Which solvable potential comes closest to a sum of two powers?

In the continuum in three dimensions, H = −∇² + V(r) (ħ = 1, mass ½), with V(r) = r^(2/3) − 4/r^(2/3). With n radial nodes, bound the levels (n = 0, ℓ = 0), (n = 1, ℓ = 0), (n = 0, ℓ = 2) and (n = 2, ℓ = 0) by pointwise comparison with solvable potentials. Errors, in brackets, are relative to the kinetic energy.

Bounds are rounded outwards (lower ones down, upper ones up). Errors and the gap come from the printed numbers.

Let U be V plus the centrifugal term. If U − W ≥ c everywhere, min–max puts each level above c plus W's level, and U − W ≤ c puts it below. Each c is proved in interval arithmetic, for rounded parameters. Only some of the forms tried are listed. On each side the last is the best, leaving aside any that barely improves on a simpler one. Errors are measured from the middle of the node count's interval.

For n = 0, ℓ = 0, U = r^(2/3) − 4/r^(2/3), and a validated node count gives −1.806 < E < −1.805, with a kinetic energy near 1.89.
- The Coulomb form, W = s(s − 1)/r² − b/r, has the level −b²/(2n + 2s)². With s = 1 and b = 2.77: W = −2.77/r and U − W ≥ −0.329, tightest at r ≈ 0.72. Adding −(2.77/2)² ≈ −1.918 gives E ≥ −2.25 (24%).
- The Pöschl–Teller form, W = α²s(s − 1)/sinh²(αr) − α²b(b + 1) sech²(αr), has the level −α²(b − s − 2n)² if b > s + 2n. With α = 1.4, s = 0.8 and b = 1.38: W = −0.3136/sinh²(1.4r) − 6.437424 sech²(1.4r) and U − W ≥ −1.547, tightest at r ≈ 0.22 and 1.1. Adding −(1.4·0.58)² ≈ −0.659 gives E ≥ −2.21 (21%).
- From below, the search found no gain from moving s away from 1 in the Coulomb form.
- The oscillator form, W = s(s − 1)/r² + b²r², has the level b(4n + 2s + 1). With s = 1 and b = 1.05: W = 1.1025r² and U − W ≤ −4, tightest at r ≈ 1.2. Adding 1.05·3 ≈ 3.150 gives E ≤ −0.85 (51%).
- The trigonometric Rosen–Morse form, W = s(s − 1)α²/sin²(αr) − bα cot(αr), has the level −b²/(2n + 2s)² + α²(n + s)² inside a wall at π/α. With α = 0.82, s = 1.13 and b = 2.79: W = 0.09877556/sin²(0.82r) − 2.2878 cot(0.82r) and U − W ≤ −1.031, tightest at r ≈ 0.31 and 1.3. Adding 0.9266² − (2.79/2.26)² ≈ −0.665 gives E ≤ −1.69 (6.1%).
- From above, the search found no gain from moving s away from 1 in the oscillator form.
The gap is 28%. This is how far the two best curves lie from U:
r | 0.22 | 0.5 | 0.95 | 1.6 | 2.4
probability inside r | 2% | 15% | 50% | 86% | 98%
Pöschl–Teller, below | 0.002 | 0.458 | 0.049 | 0.291 | 1.141
trigonometric Rosen–Morse, above | 0.105 | 0.047 | 0.025 | 0.025 | 0.484

For n = 1, ℓ = 0, U = r^(2/3) − 4/r^(2/3), and a validated node count gives 0.678 < E < 0.679, with a kinetic energy near 1.49.
- Coulomb, with s = 1 and b = 4.76: W = −4.76/r and U − W ≥ 1.416, tightest at r ≈ 1.7. Adding −(4.76/4)² ≈ −1.4161 gives E ≥ −0.01 (46%).
- Pöschl–Teller, with α = 0.67, s = 0.7 and b = 3.53: W = −0.094269/sinh²(0.67r) − 7.17831501 sech²(0.67r) and U − W ≥ 0.616, tightest at r ≈ 0.25 and 2.6. Adding −(0.67·0.83)² ≈ −0.309 gives E ≥ 0.30 (25%).
- Oscillator, with s = 1 and b = 0.379: W = 0.143641r² and U − W ≤ −1.135, tightest at r ≈ 3.1. Adding 0.379·7 ≈ 2.653 gives E ≤ 1.52 (56%).
- Trigonometric Rosen–Morse, with α = 0.48, s = 1.26 and b = 3.73: W = 0.07547904/sin²(0.48r) − 1.7904 cot(0.48r) and U − W ≤ 0.318, tightest at r ≈ 0.39 and 3.1. Adding 1.0848² − (3.73/4.52)² ≈ 0.496 gives E ≤ 0.82 (9.5%).

For n = 0, ℓ = 2, U = r^(2/3) − 4/r^(2/3) + 6/r², and a validated node count gives 1.2834 < E < 1.2835, with a kinetic energy near 1.37.
- Coulomb, with s = 3 and b = 6.92: W = 6/r² − 6.92/r and U − W ≥ 2.436, tightest at r ≈ 2.6. Adding −(6.92/6)² ≈ −1.330 gives E ≥ 1.10 (13%).
- Pöschl–Teller, with α = 0.28, s = 2.49 and b = 6.3: W = 0.29087184/sinh²(0.28r) − 3.605616 sech²(0.28r) and U − W ≥ 2.3985, tightest at r ≈ 1.7 and 3.6. Adding −(0.28·3.81)² ≈ −1.1381 gives E ≥ 1.260 (1.7%).
- Oscillator, with s = 3 and b = 0.378: W = 6/r² + 0.142884r² and U − W ≤ −1.127, tightest at r ≈ 3.1. Adding 0.378·7 ≈ 2.646 gives E ≤ 1.52 (17%).
- Trigonometric Rosen–Morse, with α = 0.29, s = 3.5 and b = 7.32: W = 0.735875/sin²(0.29r) − 2.1228 cot(0.29r) and U − W ≤ 1.359, tightest at r ≈ 1.8 and 3.6. Adding 1.015² − (7.32/7)² ≈ −0.0633 gives E ≤ 1.296 (0.92%).

For n = 2, ℓ = 0, U = r^(2/3) − 4/r^(2/3), and a validated node count gives 1.954 < E < 1.955, with a kinetic energy near 1.49.
- Coulomb, with s = 1 and b = 6.93: W = −6.93/r and U − W ≥ 2.44, tightest at r ≈ 2.6. Adding −(6.93/6)² ≈ −1.334 gives E ≥ 1.10 (57%).
- Pöschl–Teller, with α = 0.45, s = 0.67 and b = 5.82: W = −0.04477275/sinh²(0.45r) − 8.037711 sech²(0.45r) and U − W ≥ 1.768, tightest at r ≈ 0.26 and 4.1. Adding −(0.45·1.15)² ≈ −0.268 gives E ≥ 1.50 (31%).
- Oscillator, with s = 1 and b = 0.256: W = 0.065536r² and U − W ≤ −0.066, tightest at r ≈ 4.6. Adding 0.256·11 ≈ 2.816 gives E ≤ 2.75 (53%).
- Trigonometric Rosen–Morse, with α = 0.34, s = 1.46 and b = 4.89: W = 0.07763696/sin²(0.34r) − 1.6626 cot(0.34r) and U − W ≤ 1.262, tightest at r ≈ 0.52 and 4.9. Adding 1.1764² − (4.89/6.92)² ≈ 0.885 gives E ≤ 2.15 (13%).

By these comparisons, the step from (n = 1, ℓ = 0) up to (n = 0, ℓ = 2) is between 0.44 and 1.00, which proves their order.